The hyperfine ground state of a donor with 21 nuclei

A spin 1/2, S₁, has H = Σ A S₁·I (model values, MHz) with 1 × ²⁰⁹Bi (I = 9/2, A = 20), 2 × ²⁹Si (I = 1/2, A = 8), 2 × ²⁹Si (I = 1/2, A = 6), 4 × ²⁹Si (I = 1/2, A = 4) and 12 × ²⁹Si (I = 1/2, A = 1). Bound the lowest energy E₀.

Bounds are rounded outwards (lower ones down, upper ones up), term by term in the sums for δ. Errors come from the printed bounds.

E₀ is at least the sum of the minima of H's parts, and for spins a ≤ b a dot product lies between −a(b+1) and ab. Nucleus by nucleus, E₀ ≥ −20×(1/2)×(9/2 + 1) − 2×8×(1/2)×(1/2 + 1) − 2×6×(1/2)×(1/2 + 1) − 4×4×(1/2)×(1/2 + 1) − 12×1×(1/2)×(1/2 + 1) = −97.

Call the groups' total spins S₂ to S₆. A star of bonds has no sign problem, so by Perron–Frobenius the ground state has each at its largest size, K = 9/2 for S₂, 2×1/2 = 1 for S₃, 2×1/2 = 1 for S₄, 4×1/2 = 2 for S₅ and 12×1/2 = 6 for S₆. Lieb–Mattis gives its total spin, S = |9/2 + 1 + 1 + 2 + 6 − 1/2| = 14. The collinear state gives E₀ ≤ −(1/2)×(20×9/2 + 8×1 + 6×1 + 4×2 + 1×6) = −59, and group by group E₀ ≥ −20×(1/2)×(9/2 + 1) − 8×(1/2)×(1 + 1) − 6×(1/2)×(1 + 1) − 4×(1/2)×(2 + 1) − 1×(1/2)×(6 + 1) = −78.5.

Slice the couplings into nested layers, each with one coupling to a sum of spins S(…):
  12 S₁·S₂ ≥ −12×(1/2)×(9/2 + 1) = −33
  2 S₁·S(2,3) ≥ −2×(1/2)×(11/2 + 1) = −6.5
  2 S₁·S(2,3,4) ≥ −2×(1/2)×(13/2 + 1) = −7.5
  3 S₁·S(2,3,4,5) ≥ −3×(1/2)×(17/2 + 1) = −14.25
  S₁·S(2…6) ≥ −1×(1/2)×(29/2 + 1) = −7.75
So E₀ ≥ −69.

For spin 1/2 and A > 0 the ground state has every group up and the central spin down, mixed with single flip-flops. Its energy is −ΣAK/2 − δ, where the secular equation reads δ = Σ A²K/(2ΣAK + 2δ − A). Here 2ΣAK = 236 and A²K = 20²×9/2 = 1800, 8²×1 = 64, 6²×1 = 36, 4²×2 = 32, 1²×6 = 6. The right side falls with δ, so upper and lower bounds alternate, starting from half the largest A:
  δ ≤ 10 gives δ ≥ 1800/236 + 64/248 + 36/250 + 32/252 + 6/255 ≥ 7.627 + 0.258 + 0.144 + 0.126 + 0.023 = 8.178
  δ ≥ 8.178 gives δ ≤ 1800/232.356 + 64/244.356 + 36/246.356 + 32/248.356 + 6/251.356 ≤ 7.747 + 0.262 + 0.147 + 0.129 + 0.024 = 8.309
  δ ≤ 8.309 gives δ ≥ 1800/232.618 + 64/244.618 + 36/246.618 + 32/248.618 + 6/251.618 ≥ 7.738 + 0.2616 + 0.1459 + 0.1287 + 0.0238 = 8.298
  δ ≥ 8.298 gives δ ≤ 1800/232.596 + 64/244.596 + 36/246.596 + 32/248.596 + 6/251.596 ≤ 7.7388 + 0.2617 + 0.146 + 0.1288 + 0.0239 = 8.2992
So E₀ ≥ −(236/4 + 8.2992) = −67.2992, and E₀ ≤ −67.298.

From above, couple spins of sizes a and b to c (a ⊗ b → c), step by step. In a coupled state Sᵢ acts as gᵢS(X) (projection theorem), with g = 1 at first. Joining X to Y adds the energy G times the product S(X)·S(Y), where G = Σ A gᵢgⱼ over the bonds between them:
  Align S(2,3) to 11/2: g = 2/11 for spin 1 and 9/11 for spin 9/2.
  Align S(4,5,6) to 9: g = 1/9 for spin 1, 2/9 for spin 2 and 2/3 for spin 6.
  S₁ with S(2,3), 1/2 ⊗ 11/2 → 5: product (30 − 0.75 − 35.75)/2 = −3.25, G = 20×(9/11) + 8×(2/11) = 196/11, energy −637/11; g scales by (0.75 − 3.25)/30 = −1/12 and 13/12.
  S(1,2,3) with S(4,5,6), 5 ⊗ 9 → 14: product (210 − 30 − 90)/2 = 45, G = 6×(−1/12)×(1/9) + 4×(−1/12)×(2/9) + 1×(−1/12)×(2/3) = −5/27, energy −25/3.
So E₀ ≤ −637/11 − 25/3 = −2186/33, with S = 14.

Diagonalizing 6 states certifies −67.2989 ≤ E₀ ≤ −67.2988 MHz. Measured from the upper end, and relative to the 8.2988 that it gains below the collinear state, the errors are 358% for nuclei, 135% for groups, 20% for layers, <0.01% for δ's lower bound on E₀ and 13% for the coupled state. At total Sᶻ = 14, ⟨Sᶻ⟩ ≈ −0.434 for S₁, 4.438 for S₂, 0.998 for S₃, 0.999 for S₄, 1.999 for S₅ and 6.000 for S₆.